Magnetization steps of spins 1/2 on a ring of 7 with a dangling site on each vertex

All 14 sites have spin s = 1/2. H = Σ J Sᵢ·Sⱼ over 14 bonds:
J = 2 on 1–8, 2–9, 3–10, 4–11, 5–12, 6–13, 7–14
J = 1 on 1–2, 1–7, 2–3, 3–4, 4–5, 5–6, 6–7
Bound the lowest energy E(S) of each total spin. With M the total Sᶻ, which M are provably the ground state's in H − hM?

Bounds on E(S) are rounded outwards (lower ones down, upper ones up), and the largest ε is rounded up. Gaps, steps and percentages come from the printed numbers.

The polarized state has E(7) = 7×0.25 + 7×0.5 = 5.25. A magnon Σ uᵢS⁻ᵢ lowers this by ε if εuᵢ = Σⱼ J sⱼ(uᵢ − uⱼ). Here Σⱼ J sⱼ is 2 on {1…7} and 1 on {8…14}, which leads to ε(ε − 2)(ε⁶ − (19/2)ε⁵ + 33ε⁴ − (407/8)ε³ + (273/8)ε² − (77/8)ε + 7/8)² = 0. The largest ε is just under 3.3302 (2-fold). Magnons are bosons whose hard cores and SᶻSᶻ repulsion (J > 0) only raise the energy, so E(7 − k) ≥ 5.25 − 3.3302k, and ε is the saturation field.

For S = 4, split H − 2M into solvable pieces, whose minima add up to a lower bound. S(A) sums the spins on the sites A, and a ⊗ b → c gives the sizes of two spins and of their sum. M′ is a piece's own M:
  2 S₁·S₈ − 2M′ is least at 1/2 ⊗ 1/2 → 0: 2×(−0.75) − 2×0 = −1.5; likewise S₂·S₉, S₃·S₁₀, S₄·S₁₁, S₅·S₁₂, S₆·S₁₃ and S₇·S₁₄
  0.5 S₁·S(2,7) is least at 1/2 ⊗ 1 → 1/2: 0.5×(−1) = −0.5; likewise S₂·S(1,3), S₃·S(2,4), S₄·S(3,5), S₅·S(4,6), S₆·S(5,7) and S₇·S(1,6)
Bonds in several pieces get their full J: 2×0.5 = 1 on 1–2 (and bonds equivalent by symmetry). The pieces' fields total 2 on every site. The sum is −7×1.5 − 7×0.5 = −14, so at M = S, E(S) ≥ −14 + 2S.

A moment bound minimizes ⟨H⟩ requiring only ⟨O†O⟩ ≥ 0 for spin polynomials O of a given degree (at degree 3, scalars and vectors on connected sites), and that S² acts as S(S+1) in the moments used. From degree 2 it also uses two facts about a sector's lowest state: ⟨[H, Sᵢ·Sⱼ×Sₖ]⟩ = 0, and ⟨[O, [H, O]]⟩ ≥ 0 for O = Σ c Sᵢ·Sⱼ. At S = 4 the sizes are 10 (<0.1 s), 250 (0.3 s) and 380 (0.5 s) moments. Certified bounds on E(S), with the pieces retuned for each S:
S | multiplets | magnons ≥ | pieces ≥ | degree 1 ≥ | degree 2 ≥ | degree 3 ≥ | trial ≤
6 | 13 | 1.919 | 1.250 | −7.821 | 1.910 | 1.919 | 1.920
5 | 77 | −1.411 | −2.750 | −10.170 | −1.422 | −1.345 | −1.215
4 | 273 | −4.741 | −6.000 | −12.009 | −4.271 | −4.138 | −3.918
3 | 637 | −8.071 | −7.750 | −13.380 | −6.517 | −6.351 | −6.064
2 | 1001 | −11.401 | −9.250 | −14.339 | −8.232 | −8.085 | −7.837
1 | 1001 | −14.732 | −10.750 | −14.941 | −9.597 | −9.475 | −9.404
0 | 429 | −18.062 | −12.250 | −15.231 | −10.866 | −10.866 | −10.865

Relative to the spectrum's width, about 5.25 + 10.865 = 16.115, the worst gaps to the trial energies are 45% for magnons (at S = 0), 13% for pieces (at S = 4), 60% for degree 1 (at S = 6), 2.8% for degree 2 (at S = 3) and 1.8% for degree 3 (at S = 3).

M = S is lowest wherever its trial energy − hS is below the lower bound − hS′ of every other spin S′. That proves these steps below saturation:
  M = 0 between h = 0 and −9.475 + 10.865 = 1.39
  M = 4 between h = −3.918 + 6.351 = 2.433 and −1.345 + 3.918 = 2.573
  M = 5 between h = −1.215 + 4.138 = 2.923 and 1.919 + 1.215 = 3.134
  M = 6 between h = 1.92 + 1.345 = 3.265 and 5.25 − 1.92 = 3.33
The widest of these, at M = 0, spans 42% of the saturation field. The table leaves M = 1, 2 and 3 undecided.